What an optimal T2′ certificate looks like

Example 1: [H₃C···H···OCH₃]⁻ with H1 1.09 Å from C2 and 2.25 Å from O (singlet), in 6-31G

The reacting complex [H₃C···H···OCH₃]⁻, with H1 1.09 Å from C2 and 2.25 Å from O, in a straight line. Its nuclei are fixed at these points, in Å:
H1 0.167 1.265 0
C2 −0.108 2.32 0
H3 0.788 2.927 0
H4 −0.693 2.54 0.884
H5 −0.693 2.54 −0.884
O 0.736 −0.912 0
C7 −0.435 −1.692 0
H8 −0.113 −2.732 0
H9 −1.044 −1.508 0.892
H10 −1.044 −1.508 −0.892
We keep 22 electrons in 38 localized RHF/6-31G orbitals, and freeze 6 core electrons. Filled in Hartree–Fock: 1 = σ(H1–C2), 2 = σ(C2–H3), 3 = σ(C2–H4), 4 = σ(C2–H5), 5 = s(O), 6 = pz(O), 7 = p(O), 8 = σ(O–C7), 9 = σ(C7–H8), 10 = σ(C7–H9), 11 = σ(C7–H10). Empty: 12 = σ*(H1–C2), 13 = σ*(C2–H3), 14 = σ*(C2–H4), 15 = σ*(C2–H5), 16 = σ*(O–C7), 17 = σ*(C7–H8), 18 = σ*(C7–H9), 19 = σ*(C7–H10). Outer (empty, and beyond the valence shells): 20 = s on H1; 21–24 = s, px, py, pz on C2; 25 = s on H3; 26 = s on H4; 27 = s on H5; 28–31 = s, px, py, pz on O; 32–35 = s, px, py, pz on C7; 36 = s on H8; 37 = s on H9; 38 = s on H10.

H is the Hamiltonian in these orbitals, defined by its integrals rounded to doubles, and E₀ is its lowest singlet energy, in this finite basis and not the continuum. Energies are in millihartree, measured from the Hartree–Fock energy, rounded to −154.52526 hartree. Hartree–Fock means the solution that our iterations reach, which need not be the lowest. Bounds are proved, rounding errors included, and other numbers are only computed. The bounds are rounded outwards, and the windows between them come from the printed numbers. A solve can stop short of its optimum, usually by under 0.1 millihartree, so two solves of the same program can differ slightly.

A lower bound L comes from a semidefinite program that writes H − L as a sum of squares, plus terms that vanish at this electron number and spin. The P, Q and G conditions supply the squares O†O in which O is a sum of terms a_p a_q (P), of terms a†_p a†_q (Q), or of terms a†_p a_q and a constant (G). The T2′ condition supplies (C + u)†(C + u) + (C + v)(C + v)†, whose three-body parts cancel. Here C is a sum of cubic terms a†_p a_q a_r, and u and v are sums of single annihilators. We use the doublet part of T2′, in which C has spin ½ and is a sum of terms E_pq a_r, where E_pq = a†_p↑ a_q↑ + a†_p↓ a_q↓. The dual program minimizes the energy over one- and two-electron density matrices that give the vanishing terms a zero mean and no allowed square a negative one. No real state need have these relaxed density matrices. A square's mean is a quadratic form in its coefficients, so each condition says that this form's matrix has no negative eigenvalue. To write it, we normal-order the terms with respect to Hartree–Fock, and count distinct products of spin-orbital operators as orthonormal.

An upper bound comes from a trial state, for which we try two or more choices of orbitals and starting point, suggested by a rough solve with T2′, and keep the most promising. Apart from the bound, we compute the state's second-order perturbation correction, from a random sample of its terms if there are too many to sum. After the rough solve, each solve starts near the trial state's density matrices or from an earlier solution, so a relaxed value that hardly affects the lower bound can stay too close to the trial state's.

A selected-CI trial state of about 1 million determinants in localized orbitals gives E₀ ≤ −355.1, and second-order perturbation theory would lower its energy by 7.0. P, Q and G give E₀ ≥ −461.9, so the window between the bounds is 106.8 wide. Adding T2′ gives E₀ ≥ −364.9, a window of 9.8.

Where the energy is. The pair energy of two occupied orbitals is the mean of the terms of H that move an electron from each into the empty orbitals.
pair (a selection) | in the trial state | relaxed, with P, Q and G | relaxed, with T2′ too
1,1: σ(H1–C2), σ(H1–C2) | −17.1 | −22.0 | −17.5
4,4: σ(C2–H5), σ(C2–H5) | −18.0 | −22.9 | −18.5
5,6: s(O), pz(O) | −12.9 | −17.0 | −13.5
5,7: s(O), p(O) | −13.2 | −17.3 | −13.9
6,7: pz(O), p(O) | −17.5 | −18.7 | −18.4
6,8: pz(O), σ(O–C7) | −16.1 | −19.7 | −16.7
7,8: p(O), σ(O–C7) | −16.0 | −19.8 | −16.8
8,8: σ(O–C7), σ(O–C7) | −18.3 | −23.1 | −18.7
9,9: σ(C7–H8), σ(C7–H8) | −18.4 | −24.2 | −18.8
11,11: σ(C7–H10), σ(C7–H10) | −18.4 | −24.3 | −18.8

Where the slack is. The certificate isn't unique, since a conserved quantity such as N̂ times an annihilator can be moved between C and u and v. We move all of those out of C, which makes its coefficients traceless. A block's weight is the sum of its squared coefficients, its rank counts its orthogonal squares that weigh over 1 millihartree, and its slack is the mean of its squares in the trial state. The slacks add up to the window, apart from rounding. A spin multiplet of squares counts once in the rank, and in full in the weight. With T2′, the ranks can depend on how many squares our solver starts with, and need not be what the optimum requires. With P, Q and G alone:
block | rank | weight | slack
singlet P | 329 | 18000 | 9.85
triplet P | 249 | 34000 | 9.48
singlet Q | 26 | 3400 | 7.77
triplet Q | 4 | 490 | 1.18
singlet G | 237 | 44000 | 58.68
triplet G | 136 | 19000 | 19.72
With T2′:
block | rank | weight | slack
singlet P | 109 | 9300 | 0.19
triplet P | 86 | 6500 | 0.02
singlet Q | 5 | 480 | 0.08
triplet Q | 0 | under 1 | 0.00
singlet G | 20 | 3200 | 1.36
triplet G | 18 | 480 | 0.01
T2′ | 41 | 53000 | 8.04

Dressed annihilators. The Hartree–Fock state is annihilated by a_s if s is empty and by a†_s if s is filled. So call a_s the leading term of s, in u if s is empty and in v if it is filled. Let Z be the Gram matrix of the T2′ squares' coefficients, shared equally between the two spins, and let W be its block on the leading terms. Column s of Z W⁻¹ defines a square τ_s with the coefficient 1 on the leading term of s and 0 on the other leading terms. Here W is nearly singular, so in forming the τ_s we don't count the leading term of 13. With no repulsion, W could be f − μ on the empty orbitals and μ − f on the filled ones, for the Fock matrix f and a Fermi level μ. The table compares them, for the valence orbitals and one outer orbital of each type. It then gives, in thousandths, the trial state's mean of the leading term's square alone (n_s or 1 − n_s, for one spin), its mean of τ_s, and the mean of τ_s at the relaxed density matrices of P, Q and G, where a negative value is a violation. We start the solver with each W_ss near |f_ss − μ|. We stop it once the bound has settled, so a W_ss that hardly affects the bound can still be well off its optimal value.
orbital (a selection) | f_ss | W_ss | leading term alone | τ_s | τ_s, relaxed
1 σ(H1–C2) | −447 | 515 | 12.8 | 0.37 | −8.2
2 σ(C2–H3) | −491 | 579 | 13.4 | 0.31 | −7.7
3 σ(C2–H4) | −491 | 577 | 13.4 | 0.32 | −7.7
4 σ(C2–H5) | −491 | 577 | 13.4 | 0.32 | −7.7
5 s(O) | −594 | 581 | 8.7 | 0.42 | −5.5
6 pz(O) | −106 | 138 | 13.2 | 0.91 | 9.1
7 p(O) | −105 | 147 | 14.4 | 1.17 | 7.7
8 σ(O–C7) | −560 | 587 | 18.4 | 0.52 | −7.8
9 σ(C7–H8) | −424 | 499 | 14.0 | 0.41 | −7.4
10 σ(C7–H9) | −425 | 496 | 14.0 | 0.41 | −7.7
11 σ(C7–H10) | −425 | 496 | 14.0 | 0.41 | −7.7
12 σ*(H1–C2) | 861 | 374 | 11.3 | 0.45 | −3.3
13 σ*(C2–H3) | 804 | 325 | 10.4 | – | –
14 σ*(C2–H4) | 803 | 323 | 10.4 | 0.48 | 0.2
15 σ*(C2–H5) | 803 | 323 | 10.4 | 0.48 | 0.2
16 σ*(O–C7) | 872 | 344 | 18.5 | 0.49 | −8.2
17 σ*(C7–H8) | 868 | 384 | 12.5 | 0.40 | −5.0
18 σ*(C7–H9) | 863 | 379 | 13.0 | 0.50 | −5.9
19 σ*(C7–H10) | 863 | 379 | 13.0 | 0.50 | −5.9
20 outer s(H1) | 1319 | 821 | 1.9 | 0.17 | −1.0
21 outer s(C2) | 1532 | 1033 | 0.7 | 0.08 | −0.1
22 outer px(C2) | 926 | 470 | 2.0 | 0.15 | −0.4
28 outer s(O) | 2113 | 1549 | 4.3 | 0.11 | −1.1
29 outer px(O) | 1667 | 1105 | 4.6 | 0.14 | −1.0

Off the diagonal:
orbitals (a selection) | f_st | W_st
5,8 (occupied) | −326 | 280
10,11 (occupied) | −106 | 93
9,10 (occupied) | −105 | 93
2,4 (occupied) | −105 | 95
17,36 (empty) | 415 | 359
13,25 (empty) | 411 | 355
18,37 (empty) | 410 | 356
12,20 (empty) | −377 | −318

Double excitations. If the state has the amplitude t on the excitation i↑ j↓ → a↑ b↓, then to first order τ_a needs the term −t E_bj a_i and τ_i the term t E_jb a_a, in order to vanish on it. First-order perturbation theory with the diagonal of f gives t = −(ai|bj)/Δ, where Δ = f_aa + f_bb − f_ii − f_jj. The trial state's counterpart is ⟨a†_a↑ a†_b↓ a_j↓ a_i↑⟩.
i,j → a,b (a selection) | (ai|bj) | Δ | first-order t | trial state | coefficient in τ_a | in τ_i
1,1 → 12,12: σ(H1–C2), σ(H1–C2) → σ*(H1–C2), σ*(H1–C2) | 154 | 2616 | −0.059 | −0.078 | 0.066 | −0.068
1,1 → 20,20: σ(H1–C2), σ(H1–C2) → outer s(H1), outer s(H1) | 66 | 3532 | −0.019 | −0.020 | 0.015 | −0.018
4,4 → 15,15: σ(C2–H5), σ(C2–H5) → σ*(C2–H5), σ*(C2–H5) | 156 | 2588 | −0.060 | −0.082 | 0.074 | −0.071
4,4 → 27,27: σ(C2–H5), σ(C2–H5) → outer s(H5), outer s(H5) | 79 | 3048 | −0.026 | −0.029 | 0.025 | −0.023
5,5 → 16,16: s(O), s(O) → σ*(O–C7), σ*(O–C7) | 57 | 2932 | −0.019 | −0.023 | 0.025 | −0.032
5,5 → 28,28: s(O), s(O) → outer s(O), outer s(O) | 98 | 5414 | −0.018 | −0.022 | 0.020 | −0.017
5,6 → 28,31: s(O), pz(O) → outer s(O), outer pz(O) | 101 | 4423 | −0.023 | −0.024 | 0.024 | −0.016
5,7 → 28,30: s(O), p(O) → outer s(O), outer py(O) | −83 | 4565 | 0.018 | 0.020 | −0.019 | 0.013
6,6 → 16,16: pz(O), pz(O) → σ*(O–C7), σ*(O–C7) | 27 | 1956 | −0.014 | −0.018 | 0.019 | −0.027
6,6 → 31,31: pz(O), pz(O) → outer pz(O), outer pz(O) | 148 | 3432 | −0.043 | −0.047 | 0.049 | −0.025
7,6 → 29,31: p(O), pz(O) → outer px(O), outer pz(O) | 62 | 3488 | −0.018 | −0.018 | 0.019 | −0.011
7,6 → 30,31: p(O), pz(O) → outer py(O), outer pz(O) | −95 | 3574 | 0.027 | 0.026 | −0.028 | 0.018
7,7 → 29,30: p(O), p(O) → outer px(O), outer py(O) | −59 | 3630 | 0.016 | 0.018 | −0.019 | 0.009
7,7 → 30,30: p(O), p(O) → outer py(O), outer py(O) | 106 | 3716 | −0.029 | −0.032 | 0.033 | −0.019
8,6 → 16,31: σ(O–C7), pz(O) → σ*(O–C7), outer pz(O) | −91 | 3148 | 0.029 | 0.027 | −0.025 | 0.028
8,7 → 16,17: σ(O–C7), p(O) → σ*(O–C7), σ*(C7–H8) | −36 | 2405 | 0.015 | 0.018 | −0.016 | 0.018
8,7 → 16,30: σ(O–C7), p(O) → σ*(O–C7), outer py(O) | 75 | 3290 | −0.023 | −0.021 | 0.021 | −0.022
8,8 → 16,16: σ(O–C7), σ(O–C7) → σ*(O–C7), σ*(O–C7) | 186 | 2864 | −0.065 | −0.082 | 0.076 | −0.081
9,9 → 36,36: σ(C7–H8), σ(C7–H8) → outer s(H8), outer s(H8) | 84 | 3030 | −0.028 | −0.032 | 0.028 | −0.025
9,11 → 17,19: σ(C7–H8), σ(C7–H10) → σ*(C7–H8), σ*(C7–H10) | 42 | 2580 | −0.016 | −0.018 | 0.016 | −0.015
10,10 → 37,37: σ(C7–H9), σ(C7–H9) → outer s(H9), outer s(H9) | 84 | 3024 | −0.028 | −0.032 | 0.029 | −0.026

Other terms. These are the largest coefficients of E_pq a_r in some of the τ_s. Before each we give the integral (sr|pq), to which its product with a†_s contributes.

τ_1, led by σ(H1–C2):
p,q,r | (sr|pq) | coefficient
12,12,1: σ*(H1–C2), σ*(H1–C2), σ(H1–C2) | 627 | −0.14
20,20,1: outer s(H1), outer s(H1), σ(H1–C2) | 485 | −0.11
12,20,1: σ*(H1–C2), outer s(H1), σ(H1–C2) | −127 | 0.11
20,12,20: outer s(H1), σ*(H1–C2), outer s(H1) | 71 | −0.10
23,23,12: outer py(C2), outer py(C2), σ*(H1–C2) | −74 | 0.10
13,13,12: σ*(C2–H3), σ*(C2–H3), σ*(H1–C2) | −97 | 0.09
20,20,12: outer s(H1), outer s(H1), σ*(H1–C2) | 114 | −0.09
15,15,12: σ*(C2–H5), σ*(C2–H5), σ*(H1–C2) | −97 | 0.09

τ_7, led by p(O):
p,q,r | (sr|pq) | coefficient
7,7,7: p(O), p(O), p(O) | 708 | −0.22
30,30,7: outer py(O), outer py(O), p(O) | 608 | −0.21
5,5,7: s(O), s(O), p(O) | 695 | −0.20
29,29,7: outer px(O), outer px(O), p(O) | 567 | −0.19
31,31,7: outer pz(O), outer pz(O), p(O) | 579 | −0.19
28,28,7: outer s(O), outer s(O), p(O) | 577 | −0.18
6,6,7: pz(O), pz(O), p(O) | 644 | −0.18
1,1,12: σ(H1–C2), σ(H1–C2), σ*(H1–C2) | −36 | 0.18

τ_11, led by σ(C7–H10):
p,q,r | (sr|pq) | coefficient
38,38,11: outer s(H10), outer s(H10), σ(C7–H10) | 507 | −0.21
38,19,38: outer s(H10), σ*(C7–H10), outer s(H10) | −76 | 0.14
38,38,19: outer s(H10), outer s(H10), σ*(C7–H10) | −113 | 0.14
19,19,11: σ*(C7–H10), σ*(C7–H10), σ(C7–H10) | 622 | −0.13
11,11,11: σ(C7–H10), σ(C7–H10), σ(C7–H10) | 677 | −0.11
11,19,19: σ(C7–H10), σ*(C7–H10), σ*(C7–H10) | 155 | −0.08
38,11,38: outer s(H10), σ(C7–H10), outer s(H10) | 84 | −0.07
19,38,11: σ*(C7–H10), outer s(H10), σ(C7–H10) | 120 | −0.07

τ_16, led by σ*(O–C7):
p,q,r | (sr|pq) | coefficient
5,5,5: s(O), s(O), s(O) | −62 | −0.13
8,8,16: σ(O–C7), σ(O–C7), σ*(O–C7) | 687 | 0.10
5,5,8: s(O), s(O), σ(O–C7) | 179 | 0.10
6,6,8: pz(O), pz(O), σ(O–C7) | 166 | 0.09
7,7,8: p(O), p(O), σ(O–C7) | 165 | 0.09
31,31,8: outer pz(O), outer pz(O), σ(O–C7) | 147 | 0.08
30,30,8: outer py(O), outer py(O), σ(O–C7) | 145 | 0.08
16,8,8: σ*(O–C7), σ(O–C7), σ(O–C7) | 186 | 0.08

How the squares rebuild H. The term a†_s↑ a†_p↓ a_q↓ a_r↑ has the coefficient (sr|pq) in H. The T2′ squares supply it through products of a cubic term with a single operator from u or v, which can carry any of the four indices, and through products of two cubic terms. Up to rounding, the parts in each row add up to the integral.
integral (a selection) | value | single s | single r | single p | single q | two cubic terms | P | Q and G
(2,13|2,13) | 156 | 40 | 27 | 40 | 27 | −7 | 14 | 15
(5,6|5,6) | 123 | 28 | 9 | 28 | 9 | 0 | 0 | 50
(5,6|28,31) | 91 | 34 | 14 | 8 | 23 | 10 | 0 | 0
(5,7|28,30) | −76 | −32 | −9 | −6 | −20 | −9 | 0 | −1
(6,8|6,8) | 45 | 5 | 5 | 5 | 5 | 2 | 0 | 22
(8,16|8,16) | 186 | 42 | 29 | 42 | 29 | 5 | 2 | 36
(8,16|29,16) | 74 | 25 | 0 | 21 | −4 | 5 | 0 | 28
(11,38|19,38) | −76 | −19 | −20 | 1 | −23 | 5 | −19 | −1
(12,20|12,20) | 87 | −4 | −11 | −4 | −11 | 4 | 113 | 1
(28,31|28,31) | 83 | 6 | 17 | 6 | 17 | 15 | 22 | 0

Example 2: [H₃C···H···OCH₃]⁻ with H1 1.31 Å from C2 and 1.19 Å from O (singlet), in 6-31G

The definitions and methods carry over from above, with every symbol now referring to this example.

The reacting complex [H₃C···H···OCH₃]⁻, with H1 1.31 Å from C2 and 1.19 Å from O, in a straight line. Its nuclei are fixed at these points, in Å:
H1 0.355 0.549 0
C2 0.024 1.816 0
H3 0.92 2.423 0
H4 −0.561 2.036 0.884
H5 −0.561 2.036 −0.884
O 0.655 −0.603 0
C7 −0.515 −1.383 0
H8 −0.194 −2.423 0
H9 −1.125 −1.199 0.892
H10 −1.125 −1.199 −0.892
We keep 22 electrons in 38 localized RHF/6-31G orbitals, and freeze 6 core electrons. Filled in Hartree–Fock: 1 = σ(H1–C2), 2 = σ(H1–O), 3 = σ(C2–H3), 4 = σ(C2–H4), 5 = σ(C2–H5), 6 = sp(O), 7 = pz(O), 8 = σ(O–C7), 9 = σ(C7–H8), 10 = σ(C7–H9), 11 = σ(C7–H10). Empty: 12 = σ*(C2–H1–O), 13 = σ*(C2–H3), 14 = σ*(C2–H4), 15 = σ*(C2–H5), 16 = σ*(O–C7), 17 = σ*(C7–H8), 18 = σ*(C7–H9), 19 = σ*(C7–H10). Outer (empty, and beyond the valence shells): 20 = s on H1; 21–24 = s, px, py, pz on C2; 25 = s on H3; 26 = s on H4; 27 = s on H5; 28–31 = s, px, py, pz on O; 32–35 = s, px, py, pz on C7; 36 = s on H8; 37 = s on H9; 38 = s on H10.

Energies are in millihartree, measured from the Hartree–Fock energy, rounded to −154.49709 hartree.

A selected-CI trial state of about 1 million determinants in localized orbitals gives E₀ ≤ −353.8, and second-order perturbation theory would lower its energy by 7.0. P, Q and G give E₀ ≥ −469.3, so the window between the bounds is 115.5 wide. Adding T2′ gives E₀ ≥ −365.1, a window of 11.3.

Where the energy is.
pair (a selection) | in the trial state | relaxed, with P, Q and G | relaxed, with T2′ too
1,1: σ(H1–C2), σ(H1–C2) | −12.4 | −18.0 | −12.9
2,8: σ(H1–O), σ(O–C7) | −12.1 | −15.2 | −12.7
4,4: σ(C2–H4), σ(C2–H4) | −17.7 | −22.8 | −18.1
6,6: sp(O), sp(O) | −10.5 | −15.8 | −11.0
6,7: sp(O), pz(O) | −13.9 | −17.3 | −14.7
7,8: pz(O), σ(O–C7) | −15.5 | −19.2 | −16.2
8,8: σ(O–C7), σ(O–C7) | −18.4 | −23.1 | −18.7
9,9: σ(C7–H8), σ(C7–H8) | −18.5 | −24.2 | −18.9
11,11: σ(C7–H10), σ(C7–H10) | −18.4 | −24.3 | −18.9

Where the slack is. With P, Q and G alone:
block | rank | weight | slack
singlet P | 338 | 19000 | 10.77
triplet P | 255 | 35000 | 10.69
singlet Q | 29 | 3100 | 7.91
triplet Q | 4 | 600 | 1.45
singlet G | 273 | 45000 | 64.30
triplet G | 162 | 20000 | 20.32
With T2′:
block | rank | weight | slack
singlet P | 117 | 8700 | 0.20
triplet P | 90 | 6100 | 0.02
singlet Q | 5 | 410 | 0.08
triplet Q | 0 | under 1 | 0.00
singlet G | 21 | 3200 | 1.53
triplet G | 15 | 400 | 0.01
T2′ | 41 | 54000 | 9.36

Dressed annihilators.
orbital (a selection) | f_ss | W_ss | leading term alone | τ_s | τ_s, relaxed
1 σ(H1–C2) | −230 | 295 | 13.6 | 0.81 | −0.8
2 σ(H1–O) | −487 | 490 | 11.6 | 0.72 | 1.0
3 σ(C2–H3) | −412 | 489 | 13.5 | 0.40 | −7.3
4 σ(C2–H4) | −412 | 486 | 13.5 | 0.41 | −7.3
5 σ(C2–H5) | −412 | 486 | 13.5 | 0.41 | −7.3
6 sp(O) | −470 | 470 | 9.4 | 0.58 | −2.9
7 pz(O) | −184 | 205 | 11.9 | 0.71 | 0.7
8 σ(O–C7) | −606 | 626 | 17.8 | 0.55 | −8.5
9 σ(C7–H8) | −461 | 532 | 13.9 | 0.42 | −7.9
10 σ(C7–H9) | −460 | 526 | 13.9 | 0.44 | −8.3
11 σ(C7–H10) | −460 | 526 | 13.9 | 0.44 | −8.3
12 σ*(C2–H1–O) | 1008 | 518 | 13.9 | 0.48 | −10.9
13 σ*(C2–H3) | 891 | 409 | 10.6 | 0.31 | −2.5
14 σ*(C2–H4) | 890 | 406 | 10.7 | 0.32 | −2.6
15 σ*(C2–H5) | 890 | 406 | 10.7 | 0.32 | −2.6
16 σ*(O–C7) | 818 | 297 | 17.6 | 0.60 | −7.9
17 σ*(C7–H8) | 833 | 351 | 11.5 | 0.41 | −3.1
18 σ*(C7–H9) | 830 | 350 | 12.3 | 0.52 | −4.4
19 σ*(C7–H10) | 830 | 350 | 12.3 | 0.52 | −4.4
20 outer s(H1) | 1339 | 862 | 1.1 | 0.11 | −0.2
21 outer s(C2) | 1666 | 1157 | 0.8 | 0.07 | −0.1
22 outer px(C2) | 1035 | 573 | 2.2 | 0.18 | −0.8
28 outer s(O) | 2268 | 1709 | 3.2 | 0.11 | −0.8
29 outer px(O) | 1626 | 1083 | 4.8 | 0.16 | −1.1

Off the diagonal:
orbitals (a selection) | f_st | W_st
2,6 (occupied) | −246 | 221
6,8 (occupied) | −236 | 205
2,8 (occupied) | −213 | 183
1,2 (occupied) | −175 | 161
14,26 (empty) | 420 | 363
17,36 (empty) | 414 | 356
18,37 (empty) | 406 | 351
12,20 (empty) | 287 | 250

Double excitations.
i,j → a,b (a selection) | (ai|bj) | Δ | first-order t | trial state | coefficient in τ_a | in τ_i
1,1 → 12,12: σ(H1–C2), σ(H1–C2) → σ*(C2–H1–O), σ*(C2–H1–O) | 115 | 2476 | −0.046 | −0.059 | 0.058 | −0.058
1,1 → 23,23: σ(H1–C2), σ(H1–C2) → outer py(C2), outer py(C2) | 62 | 2502 | −0.025 | −0.027 | 0.029 | −0.019
2,2 → 12,12: σ(H1–O), σ(H1–O) → σ*(C2–H1–O), σ*(C2–H1–O) | 114 | 2990 | −0.038 | −0.046 | 0.045 | −0.048
2,7 → 12,31: σ(H1–O), pz(O) → σ*(C2–H1–O), outer pz(O) | −78 | 3235 | 0.024 | 0.024 | −0.024 | 0.026
2,8 → 12,16: σ(H1–O), σ(O–C7) → σ*(C2–H1–O), σ*(O–C7) | 59 | 2919 | −0.020 | −0.021 | 0.019 | −0.023
3,3 → 13,13: σ(C2–H3), σ(C2–H3) → σ*(C2–H3), σ*(C2–H3) | 154 | 2606 | −0.059 | −0.081 | 0.070 | −0.071
3,3 → 25,25: σ(C2–H3), σ(C2–H3) → outer s(H3), outer s(H3) | 82 | 3014 | −0.027 | −0.031 | 0.030 | −0.025
4,4 → 26,26: σ(C2–H4), σ(C2–H4) → outer s(H4), outer s(H4) | 83 | 3018 | −0.028 | −0.032 | 0.031 | −0.025
6,6 → 16,16: sp(O), sp(O) → σ*(O–C7), σ*(O–C7) | 45 | 2576 | −0.017 | −0.021 | 0.023 | −0.029
6,6 → 28,29: sp(O), sp(O) → outer s(O), outer px(O) | 71 | 4834 | −0.015 | −0.020 | 0.020 | −0.014
6,6 → 29,29: sp(O), sp(O) → outer px(O), outer px(O) | 87 | 4192 | −0.021 | −0.027 | 0.028 | −0.020
6,7 → 28,31: sp(O), pz(O) → outer s(O), outer pz(O) | 81 | 4478 | −0.018 | −0.019 | 0.019 | −0.013
6,7 → 29,31: sp(O), pz(O) → outer px(O), outer pz(O) | 76 | 3836 | −0.020 | −0.022 | 0.023 | −0.015
7,7 → 31,31: pz(O), pz(O) → outer pz(O), outer pz(O) | 150 | 3480 | −0.043 | −0.048 | 0.048 | −0.031
8,7 → 16,31: σ(O–C7), pz(O) → σ*(O–C7), outer pz(O) | −92 | 3164 | 0.029 | 0.027 | −0.026 | 0.028
8,8 → 16,16: σ(O–C7), σ(O–C7) → σ*(O–C7), σ*(O–C7) | 186 | 2848 | −0.065 | −0.082 | 0.077 | −0.081
9,9 → 17,17: σ(C7–H8), σ(C7–H8) → σ*(C7–H8), σ*(C7–H8) | 157 | 2588 | −0.061 | −0.083 | 0.073 | −0.073
9,9 → 36,36: σ(C7–H8), σ(C7–H8) → outer s(H8), outer s(H8) | 81 | 3046 | −0.027 | −0.030 | 0.024 | −0.025
9,10 → 17,18: σ(C7–H8), σ(C7–H9) → σ*(C7–H8), σ*(C7–H9) | 42 | 2584 | −0.016 | −0.018 | 0.016 | −0.015
10,11 → 18,19: σ(C7–H9), σ(C7–H10) → σ*(C7–H9), σ*(C7–H10) | 42 | 2580 | −0.016 | −0.018 | 0.016 | −0.015
11,11 → 19,19: σ(C7–H10), σ(C7–H10) → σ*(C7–H10), σ*(C7–H10) | 156 | 2580 | −0.060 | −0.083 | 0.072 | −0.075
11,11 → 38,38: σ(C7–H10), σ(C7–H10) → outer s(H10), outer s(H10) | 82 | 3058 | −0.027 | −0.030 | 0.027 | −0.025

Other terms.

τ_4, led by σ(C2–H4):
p,q,r | (sr|pq) | coefficient
26,26,4: outer s(H4), outer s(H4), σ(C2–H4) | 505 | −0.20
26,26,14: outer s(H4), outer s(H4), σ*(C2–H4) | −115 | 0.16
26,14,26: outer s(H4), σ*(C2–H4), outer s(H4) | −77 | 0.15
14,14,4: σ*(C2–H4), σ*(C2–H4), σ(C2–H4) | 624 | −0.14
4,4,4: σ(C2–H4), σ(C2–H4), σ(C2–H4) | 668 | −0.11
14,26,4: σ*(C2–H4), outer s(H4), σ(C2–H4) | 120 | −0.08
14,4,14: σ*(C2–H4), σ(C2–H4), σ*(C2–H4) | 154 | −0.07
26,14,14: outer s(H4), σ*(C2–H4), σ*(C2–H4) | −36 | 0.07

τ_9, led by σ(C7–H8):
p,q,r | (sr|pq) | coefficient
36,36,9: outer s(H8), outer s(H8), σ(C7–H8) | 502 | −0.19
36,36,17: outer s(H8), outer s(H8), σ*(C7–H8) | −114 | 0.16
36,17,36: outer s(H8), σ*(C7–H8), outer s(H8) | −75 | 0.15
17,17,9: σ*(C7–H8), σ*(C7–H8), σ(C7–H8) | 629 | −0.15
9,9,9: σ(C7–H8), σ(C7–H8), σ(C7–H8) | 681 | −0.11
36,17,17: outer s(H8), σ*(C7–H8), σ*(C7–H8) | −32 | 0.08
9,17,17: σ(C7–H8), σ*(C7–H8), σ*(C7–H8) | 157 | −0.07
17,9,17: σ*(C7–H8), σ(C7–H8), σ*(C7–H8) | 157 | −0.07

τ_16, led by σ*(O–C7):
p,q,r | (sr|pq) | coefficient
8,8,16: σ(O–C7), σ(O–C7), σ*(O–C7) | 686 | 0.11
6,6,8: sp(O), sp(O), σ(O–C7) | 179 | 0.11
7,7,8: pz(O), pz(O), σ(O–C7) | 169 | 0.09
2,2,8: σ(H1–O), σ(H1–O), σ(O–C7) | 168 | 0.09
16,16,16: σ*(O–C7), σ*(O–C7), σ*(O–C7) | 669 | 0.09
11,11,8: σ(C7–H10), σ(C7–H10), σ(O–C7) | −88 | −0.08
10,10,8: σ(C7–H9), σ(C7–H9), σ(O–C7) | −88 | −0.08
17,17,8: σ*(C7–H8), σ*(C7–H8), σ(O–C7) | −91 | −0.08

τ_19, led by σ*(C7–H10):
p,q,r | (sr|pq) | coefficient
11,11,19: σ(C7–H10), σ(C7–H10), σ*(C7–H10) | 625 | 0.14
19,19,19: σ*(C7–H10), σ*(C7–H10), σ*(C7–H10) | 622 | 0.10
38,38,19: outer s(H10), outer s(H10), σ*(C7–H10) | 480 | 0.10
35,19,19: outer pz(C7), σ*(C7–H10), σ*(C7–H10) | 61 | 0.09
19,11,38: σ*(C7–H10), σ(C7–H10), outer s(H10) | −33 | 0.09
19,11,11: σ*(C7–H10), σ(C7–H10), σ(C7–H10) | 156 | 0.07
38,38,38: outer s(H10), outer s(H10), outer s(H10) | 82 | −0.06
38,19,19: outer s(H10), σ*(C7–H10), σ*(C7–H10) | 113 | 0.06

How the squares rebuild H.
integral (a selection) | value | single s | single r | single p | single q | two cubic terms | P | Q and G
(1,2|1,12) | −31 | −12 | 4 | −8 | −12 | −1 | 0 | −2
(2,7|28,31) | 52 | 18 | 11 | 7 | 9 | 6 | 0 | 0
(3,25|13,25) | −77 | −21 | −21 | 2 | −24 | 4 | −15 | −1
(4,26|14,26) | −77 | −21 | −21 | 2 | −24 | 4 | −16 | −1
(6,7|6,7) | 93 | 19 | 8 | 19 | 8 | 1 | 0 | 37
(6,7|28,31) | 72 | 24 | 14 | 8 | 16 | 8 | 0 | 0
(7,8|7,8) | 45 | 7 | 4 | 7 | 4 | 3 | 0 | 20
(8,16|8,16) | 186 | 46 | 26 | 46 | 26 | 6 | 2 | 34
(9,17|9,17) | 157 | 38 | 29 | 38 | 29 | −7 | 15 | 15
(12,20|12,20) | 82 | −2 | 32 | −2 | 32 | −4 | 25 | 0
(13,25|13,25) | 80 | −5 | −2 | −5 | −2 | −7 | 100 | 0